Partition function of an Ising ferromagnet on a prism over a 7-gon

Spins σ = ±1 on sites a to n have H = −ΣJσσ′ over 21 bonds.
J = 1: ab, ag, ah, bc, bi, cd, cj, de, dk, ef, el, fg, fm, gn, hi, hn, ij, jk, kl, lm, mn
Bound ln Z at kT = 2.

Bounds are rounded outwards (lower ones down, upper ones up), and the gaps between them come from the printed numbers.

As a trial state, keep only the tree ah, bi, cj, de, dk, fg, gn, hi, hn, ij, jk, kl, mn. Correlations multiply along it, with t = tanh(1/2) = 0.4621, so the other bonds' J⟨σσ⟩ are: ab via hi, t³; ag via hn, t³; bc via ij, t³; cd via jk, t³; ef via dkjihng, t⁸; el via dk, t³; fm via gn, t³; lm via kjihn, t⁶. Gibbs–Bogoliubov adds (6t³ + t⁶ + t⁸)/T to 14 ln 2 + 13 ln cosh(1/2), so ln Z ≥ 11.567. Retuning the tree's correlations gives 11.896, with gn moving most, to 0.81.

If a random tree contains each bond with probability ρ, then H is the mean of tree models with couplings J/ρ, and convexity bounds ln Z from above. With the two trees
ab, ag, ah, cd, cj, de, dk, ef, fg, fm, ij, lm, mn
ah, bc, bi, cd, dk, el, fm, gn, hi, hn, jk, kl, lm
equally likely, ln Z ≤ 14 ln 2 + 8 ln cosh(1) + 5 ln cosh(1/2) ≤ 13.775. Over all 35,287 spanning trees, ρ is the effective resistance: 41/71 on ah, bi, cj, dk, el, fm, gn; 318/497 on ab, ag, bc, cd, de, ef, fg, hi, hn, ij, jk, kl, lm, mn. That gives 13.556.

Any n sites can hold Σρ ≤ n − 1, and within that limit the best ρ evens out |J|/ρ. The densest part is the whole graph, with Σ|J| = 21 for 13 tree bonds. So ln Z ≤ 14 ln 2 + 13 ln cosh(21/26) ≤ 13.551, whatever the signs.

Splitting Z by the relative signs of some spins merges them into one, which feels the sum of their fields. Each line bounds one branch's ln Z with its own best ρ, after any constant ΣJσσ′/T among the merged spins.
a = i: field 2b + g + 2h + j; 13 ln 2 + 2 ln cosh(1) + 10 ln cosh(17/20) ≤ 13.125
a = −i: field g − j; 13 ln 2 + 10 ln cosh(3/4) + 2 ln cosh(1/2) ≤ 11.834
a = i = c: field 3b + d + g + 2h + 2j; 12 ln 2 + ln cosh(3/2) + 2 ln cosh(1) + 8 ln cosh(7/8) ≤ 12.7774
a = i = −c: field b − d + g + 2h; 12 ln 2 + ln cosh(1) + 8 ln cosh(13/16) + 2 ln cosh(1/2) ≤ 11.3846
a = −i = c: field b + d + g; 12 ln 2 + 8 ln cosh(3/4) + 3 ln cosh(1/2) ≤ 10.7443
a = −i = −c: field −b − d + g − 2j; 12 ln 2 + ln cosh(1) + 8 ln cosh(13/16) + 2 ln cosh(1/2) ≤ 11.3846
a = i = c = k: field 3b + 2d + g + 2h + 3j + l; 11 ln 2 + 2 ln cosh(3/2) + 2 ln cosh(1) + 6 ln cosh(11/12) ≤ 12.4341
a = i = c = −k: field 3b + g + 2h + j − l; 11 ln 2 + ln cosh(3/2) + ln cosh(1) + 6 ln cosh(5/6) + 2 ln cosh(1/2) ≤ 11.0333
a = i = −c = k: field b + g + 2h + j + l; 11 ln 2 + ln cosh(1) + 6 ln cosh(5/6) + 3 ln cosh(1/2) ≤ 10.2980
a = i = −c = −k: field b − 2d + g + 2h − j − l; 11 ln 2 + 2 ln cosh(1) + 6 ln cosh(11/12) + 2 ln cosh(1/2) ≤ 10.9635
a = −i = c = k: field b + 2d + g + j + l; 11 ln 2 + ln cosh(1) + 6 ln cosh(5/6) + 3 ln cosh(1/2) ≤ 10.2980
a = −i = c = −k: field b + g − j − l; 11 ln 2 + 6 ln cosh(3/4) + 4 ln cosh(1/2) ≤ 9.6547
a = −i = −c = k: field −b + g − j + l; 11 ln 2 + 6 ln cosh(3/4) + 4 ln cosh(1/2) ≤ 9.6547
a = −i = −c = −k: field −b − 2d + g − 3j − l; 11 ln 2 + ln cosh(3/2) + ln cosh(1) + 6 ln cosh(5/6) + 2 ln cosh(1/2) ≤ 11.0333
The table sums Z over these branches and those of further splits, giving each its own retuned tree for the lower bound. The spins are picked greedily for the upper bound, in an untimed search. Gaps are relative to ln Z − 14 ln 2, which by enumeration is 2.936.
spins merged | ln Z ≥ | ln Z ≤ | gap | time
ai | 12.164 | 13.368 | 41% | 0.1 s
aic | 12.288 | 13.265 | 33% | 0.2 s
aick | 12.387 | 13.168 | 27% | 0.4 s
aicke | 12.497 | 13.079 | 20% | 0.6 s
aickef | 12.575 | 12.889 | 11% | 1 s
aickefn | 12.631 | 12.723 | 3.1% | 0.6 s
aickefnl | 12.639 | 12.640 | 0.034% | 0.3 s

Of seven rings of 4 bonds, none is frustrated. Enumeration gives the levels −21 (×2), −15 (×28), −13 (×70), −11 (×168), … and ln Z = 12.640. Bethe's choice ρ = 1 gives 12.226, which the bounds already show to be too low. At other temperatures, without branching, ln Z is bounded as follows.
T | tree ≥ | exact | reweighted ≤
8 | 9.80 | 9.87 | 9.97
4 | 10.13 | 10.38 | 10.74
1 | 21.71 | 21.74 | 22.20
1/2 | 42.69 | 42.69 | 42.72